Weighted Anderson clusters for the spin-½ Heisenberg cross-coupled ladder with four-spin exchange

Each cell n ∈ ℤ has spins aₙ and bₙ of length ½ (ħ = 1), and

H = Σₙ [aₙ·aₙ₊₁ + bₙ·bₙ₊₁ + aₙ·bₙ + 0.5 (aₙ·bₙ₊₁ + bₙ·aₙ₊₁) − 4 (aₙ·bₙ)(aₙ₊₁·bₙ₊₁)].

Bound the ground-state energy per cell, e, by sharing each coupling among its copies in a finite cluster, equally and then optimally.

Gaps come from the printed, rounded bounds.

If the translates of K add up to H, then e is at least K's lowest level. All bounds are verified and rounded outwards. On the consecutive sites a₁, b₁, a₂, b₂ (written a₁…b₂), equal shares give

K = a₁·a₂ + b₁·b₂ + (1/2) (a₁·b₁ + a₂·b₂ + a₁·b₂ + b₁·a₂) − 4 (a₁·b₁)(a₂·b₂).

For total spin 0, with a₁ + b₁ of length 0 or 1, the matrix is [[−3, −√3/4], [−√3/4, −3/2]]. The sectors of K begin at −(9 + 2√3)/4 ≈ −3.11603 for total spin 0 (2 multiplets), −0.75 for 1 (3) and 0.75 for 2 (1). So e ≥ −3.117.

On a₁…a₃, equal shares give

K = (1/2) (a₁·a₂ + a₂·a₃ + a₁·b₁ + a₂·b₂ + a₁·b₂) + b₁·b₂ + (1/4) (b₁·a₂ + b₂·a₃) − 4 (a₁·b₁)(a₂·b₂).

The sectors of K begin at −3.0594 for total spin ½ (5 multiplets), −0.569 for 3/2 (4) and 0.75 for 5/2 (1). So e ≥ −3.060.

The lowest multiplet has ⟨a₁·a₂⟩ = −0.16 and ⟨a₂·a₃⟩ = −0.03; ⟨b₁·a₂⟩ = 0.13 and ⟨b₂·a₃⟩ = 0.03. To first order, moving part of a positive coupling to a copy with a higher mean raises the level, though the joint optimum need not follow this for every copy. Optimizing and rounding gives

K = a₁·a₂ + b₁·b₂ − 2.75 a₁·b₁ + 3.75 a₂·b₂ + 0.5 a₁·b₂ + 1.5 b₁·a₂ − b₂·a₃ − 4 (a₁·b₁)(a₂·b₂).

The sectors of K begin at −3.0260 for total spin ½, −2.930 for 3/2 and 0.75 for 5/2. So e ≥ −3.0260. This cluster's −3.0233 in the table below uses the shares before rounding.

Matrix-product states of bond dimension χ give e ≤ −3.006 (χ = 2), −3.021932 (χ = 4), −3.021968 (χ = 8) and −3.021969 (χ = 16 to 48). For 11 of the 21 clusters tried, picked by their results, the table has the lower bound with equal shares, that level's total spin, and the bound with optimized shares. A gap is the distance to −3.021969 as a fraction of |e| ≈ 3.021969.

cluster | spins | states | equal shares | total spin | gap | optimized | gap | time
a₁…b₂ | 4 | 16 | −3.117 | 0 | 3.1% | −3.117 | 3.1% | 0.01 s
a₁…a₃ | 5 | 32 | −3.060 | ½ | 1.3% | −3.0233 | 0.044% | 0.03 s
b₁…a₄ | 6 | 64 | −3.0233 | 1 | 0.044% | −3.02255 | 0.019% | 0.02 s
a₁…a₄ | 7 | 128 | −3.0288 | ½ | 0.23% | −3.02210 | 0.0043% | 0.07 s
a₁…b₄ | 8 | 256 | −3.033 | 0 | 0.37% | −3.02209 | 0.0040% | 0.2 s
b₁…a₅ | 8 | 256 | −3.02230 | 0 | 0.011% | −3.02210 | 0.0043% | 0.08 s
a₁…a₅ | 9 | 512 | −3.0270 | ½ | 0.17% | −3.021991 | < 0.001% | 0.3 s
a₁…b₅ | 10 | 1024 | −3.0298 | 0 | 0.26% | −3.021982 | < 0.001% | 4 s
b₁…a₆ | 10 | 1024 | −3.02292 | 1 | 0.031% | −3.021987 | < 0.001% | 2 s
a₁…a₆ | 11 | 2048 | −3.0260 | ½ | 0.13% | −3.021978 | < 0.001% | 8 s
b₁…b₆ | 11 | 2048 | −3.0260 | ½ | 0.13% | −3.021978 | < 0.001% | 6 s

So −3.021978 ≤ e ≤ −3.021969. The lower bound comes from the row a₁…a₆, by a separate certificate that is not printed. On b₁…b₆ optimizing gains 0.004022. With the rest kept equal, reweighting aₙ·aₙ₊₁, bₙ·bₙ₊₁ and aₙ·bₙ alone recovers 99.8% of the unrounded gain; aₙ·bₙ₊₁ and bₙ·aₙ₊₁ alone, 31%; (aₙ·bₙ)(aₙ₊₁·bₙ₊₁) alone, 59% (separate gains need not add up).

On b₁…b₆, the rounded shares below, listed from left to right, prove e ≥ −3.02219. This cluster's −3.021978 in the table above uses the shares before rounding. At the optimum, some state of the lowest level gives all copies of a term one mean. The means are uncertified.

term | copies' means at equal shares | new shares | common mean at the optimum | trial state
aₙ·aₙ₊₁ | −0.07, −0.04, −0.04, −0.07 | 0.06, 0.43, 0.46, 0.05 | −0.045 | −0.045
bₙ·bₙ₊₁ | −0.05, −0.07, −0.04, −0.04, −0.07 | 0.18, 0.01, 0.41, 0.49, −0.09 | −0.045 | −0.045
aₙ·bₙ | −0.74, −0.74, −0.75, −0.74, −0.74 | −0.37, 0.51, 0.99, 0.39, −0.52 | −0.745 | −0.745
aₙ·bₙ₊₁ | 0.06, 0.04, 0.04, 0.06 | 0.15, 0.03, 0.49, −0.17 | 0.043 | 0.042
bₙ·aₙ₊₁ | 0.04, 0.06, 0.04, 0.04, 0.06 | 0.17, −0.24, 0.45, 0.14, −0.02 | 0.043 | 0.042
(aₙ·bₙ)(aₙ₊₁·bₙ₊₁) | 0.56, 0.56, 0.56, 0.56 | −0.78, −1.23, −1.29, −0.7 | 0.557 | 0.557

Periodic rings have the uncertified energies per cell −3.021970 for 6 cells (inside [−3.021978, −3.021969]), −3.021970 for 7 (inside) and −3.021970 for 8 (inside).

With coupling J on (aₙ·bₙ)(aₙ₊₁·bₙ₊₁), the cluster a₁…a₃ has these rounded best shares. The upper bounds use χ ≤ 16.

J | equal-share bound | shares of aₙ·aₙ₊₁ | aₙ·bₙ | bₙ·aₙ₊₁ | e ≥ | e ≤
−1 | −1.539 | 0.5, 0.5 | 0, 1 | 1, −0.5 | −1.429 | −1.383
−2 | −1.996 | 0.75, 0.25 | −1.25, 2.25 | 1.25, −0.75 | −1.9226 | −1.9160
−6 | −4.165 | 1, 0 | −4.25, 5.25 | 1.25, −0.75 | −4.1415 | −4.1399
−8 | −5.280 | 1, 0 | −5.75, 6.75 | 1.25, −0.75 | −5.26203 | −5.26135